A band-filling lower bound for the Hubbard model on the tetrahelix at n = 1/3

Spin-½ electrons move on an infinite one-dimensional lattice. The bonds are of three types:
  α (first neighbours): j–(j+1), with t = 1
  β (second neighbours): j–(j+2), with t = 0.5
  γ (third neighbours): j–(j+3), with t = 0.5
Each site has six bonds.

  H = −Σ_bonds t T_ij + Σ_sites U d_i,

with T_ij = Σ_σ (c†_iσ c_jσ + h.c.), n_i = n_i↑ + n_i↓ and d_i = n_i↑ n_i↓. Here U = 8. There are n = 1/3 electrons per site, and e is the ground-state energy per site. How well does Pauli's principle for the Hubbard operators bound e?

Bounds are rounded outwards (lower ones down, upper ones up). Gaps and percentages come from the printed numbers.

All sites are equivalent, so a ground state averaged over lattice symmetries and spin rotations has ⟨n_iσ⟩ = 1/6. Split c_σ into ξ_σ = c_σ(1 − n_−σ) and η_σ = c_σ n_−σ. Their mean anticommutators are 5/6 and 1/6, with no cross term. On a site Σ_σ η†η = 2d and ξ†η = 0, so for any μ and λ, H − μN is a quadratic form in (ξ, η). Each level ε of the hopping matrix gives it the block [[ε − μ, ε − λ], [ε − λ, ε − μ + 4]]. Since 0 ≤ A†A ≤ {A, A†} for any sum A of these operators, the matching block of occupations lies between 0 and diag(5/6, 1/6). Its least energy f is the sum of the negative eigenvalues of that diagonal matrix times the form's block. They solve E² − τE + D = 0, with τ the product's trace and D its determinant. With both spins,
  e ≥ (1/3)μ + 2 avg f(ε),
where avg is the mean over the levels.

The band is ε = −2 cos k − cos 2k − cos 3k. Let w sum the products of t over the walks of j steps from the origin to each site. By j:
    1: 1 on (−1), (1); 0.5 on (−3), (−2), (2), (3). Σw² = 3.
    2: 3 on (0); 2 on (−2), (2); 1.5 on (−1), (1); 1.25 on (−4), (4); 1 on (−3), (3); 0.5 on (−5), (5); 0.25 on (−6), (6). Σw² = 27.25.
    3: 7.875 on (−1), (1); 6 on (0); 5.875 on (−3), (3); 5.625 on (−2), (2); 3.375 on (−4), (4); 3 on (−5), (5); 1.625 on (−6), (6); 1.125 on (−7), (7); 0.375 on (−8), (8); 0.125 on (−9), (9). Σw² = 341.25.
    4: 27.25 on (0); 23.875 on (−2), (2); 23 on (−1), (1); 18.25 on (−3), (3); 17 on (−4), (4); 11.5 on (−5), (5); 9 on (−6), (6); 5.25 on (−7), (7); 3.5625 on (−8), (8); 1.75 on (−9), (9); 0.875 on (−10), (10); 0.25 on (−11), (11); 0.0625 on (−12), (12). Σw² ≈ 4699.5.
The moment M_j = avg ε^j is (−1)^j w at the start, and M_2j = Σw². These and longer walks give M_1 = 0, M_2 = 3, M_3 = −6, M_4 = 27.25, M_5 = −88.125, M_6 = 341.25, M_7 ≈ −1236.7 and M_8 ≈ 4699.5. Numbers marked ≈ are rounded from exact fractions, which the later steps use.

A site's |t| add up to 4, so x = ε/4 lies in [−1, 1], and any polynomial p(x) ≤ f there gives a bound. It suffices that p ≤ 0, p ≤ τ and p² − τp + D ≥ 0, which exact root isolation confirms. The mean of x^j is M_j/4^j, shown rounded where it is long.
  μ = −1.3, λ = −2.7: τ = ε + 59/30, D = (1/6)ε − 1/18, p = −1.636x² + 0.645x − 0.065, and −13/30 + 2(−0.065 − 1.636 × 0.1875) gives e ≥ −1.1769.
  μ = −2.2, λ = −3.3: τ = ε + 43/15, D = 0.25ε + 55/144, p = −0.545x⁴ + 0.719x³ − 0.316x² + 0.052x − 0.003, and −11/15 + 2(−0.003 − 0.316 × 0.1875 + 0.719 × (−0.093750) − 0.545 × 0.10645) gives e ≥ −1.1087.
  μ = −1.9, λ = −3.1: τ = ε + 77/30, D = (2/9)ε + 2/9, p = 1.051x⁶ − 0.281x⁵ − 1.735x⁴ + 1.177x³ − 0.218x² + 0.005x − 0.001, and −19/30 + 2(−0.001 − 0.218 × 0.1875 + 1.177 × (−0.093750) − 1.735 × 0.10645 − 0.281 × (−0.086060) + 1.051 × 0.083313) gives e ≥ −1.0837.
For the last, with each entry rounded from its exact value:
ε | τ | D | roots | f | p
−4 | −1.433 | −0.667 | −1.803, 0.370 | −1.803 | −1.804
−3 | −0.433 | −0.444 | −0.918, 0.484 | −0.918 | −0.919
−2 | 0.567 | −0.222 | −0.267, 0.833 | −0.267 | −0.288
−1 | 1.567 | 0 | 0, 1.567 | 0 | −0.041
0 | 2.567 | 0.222 | 0.090, 2.477 | 0 | −0.001
1 | 3.567 | 0.444 | 0.129, 3.437 | 0 | −0.002
2 | 4.567 | 0.667 | 0.151, 4.416 | 0 | −0.007
3 | 5.567 | 0.889 | 0.165, 5.402 | 0 | −0.052
4 | 6.567 | 1.111 | 0.174, 6.393 | 0 | −0.002

Upper bounds come from trial states. Uncorrelated sites, filled at random so as to minimize just the on-site terms, have energy 0. A Hartree–Fock state with no appreciable local spins and about equal densities on all sites gives e ≤ −0.9022. Matrix-product states of bond dimension 16, 40 and 100 give e ≤ −1.0004, −1.0051 and −1.0061. A gap is the distance from a lower bound to −1.0061, relative to the energy 1.0061 gained over the uncorrelated sites.

Higher degrees use longer walks:
highest degree allowed | μ | λ | lower bound | gap | seconds
2 | −1.3 | −2.7 | −1.1769 | 17% | 0.3
4 | −2.2 | −3.3 | −1.1087 | 10% | 0.2
6 | −1.9 | −3.1 | −1.0837 | 7.7% | 0.2
8 | −1.9 | −2.96 | −1.0737 | 6.7% | 0.2
12 | −1.87 | −2.87 | −1.0702 | 6.4% | 0.3
16 | −1.86 | −2.86 | −1.0697 | 6.3% | 0.8
24 | −1.87 | −2.84 | −1.0689 | 6.2% | 2

Bounding the two parts of H separately gives −1.1269 for the free band (at degree 24) and 0 for the on-site term, a gap of 12%. The table's last row closes 48% of that. With λ = μ, so that no multiple of ξ†η = 0 is added to H − μ Σ c†c, degree 24 gives −1.1037 in place of −1.0689.

Anderson's bound instead spreads one cell of H − μN over equivalent terms of an operator h on the sites 0 1 2 3 4 5, numbered from 1, and takes its lowest level over all particle numbers. The best weights, at μ = −1.67, round to
  h = −0.12(T_12 + T_56)/2 − 0.5(T_23 + T_45)/2 − 0.38 T_34 − 0.2(T_13 + T_46)/2 − 0.3(T_24 + T_35)/2 − 0.38(T_14 + T_36)/2 − 0.12 T_25 + 1.23(d_1 + d_6)/2 + 2.25(d_2 + d_5)/2 + 4.52(d_3 + d_4)/2 + 0.08(n_1 + n_6)/2 + 0.41(n_2 + n_5)/2 + 1.18(n_3 + n_4)/2.
With 0, 1, 2, … electrons the lowest levels are about 0.00, −0.39, −0.651, −0.57, −0.37, 0.12, 0.69, 1.45, 2.46, 3.89, 5.34, 8.10, 11.34. The proved minimum gives e ≥ −0.6509 − 1.67 × 1/3 ≥ −1.2076. A separate certificate, not shown, has less rounded coefficients, and its own minimum over all particle numbers gives −1.2075.
Below, n varies, and new upper bounds are from mean-field states.
n | separate parts | degree 24 | cluster | upper bound
1/4 | −0.9103 | −0.8892 | −0.9382 | −0.7833
1/3 | −1.1269 | −1.0689 | −1.2075 | −1.0061
1/2 | −1.3721 | −1.1792 | −1.2406 | −0.9084
3/4 | −1.3552 | −0.9882 | −0.9256 | −0.6088
1 | −1.2092 | −0.5410 | −0.4414 | −0.2944
The cluster beats the degree-24 bound at n = 3/4 and 1.

Result: −1.0689 ≤ e ≤ −1.0061, a gap of 6.2%. The lower bound comes from band filling at degree 24, by a separate certificate that is not shown. The best mean-field energy found, −0.9022, is too high by 0.1039 to 0.1667.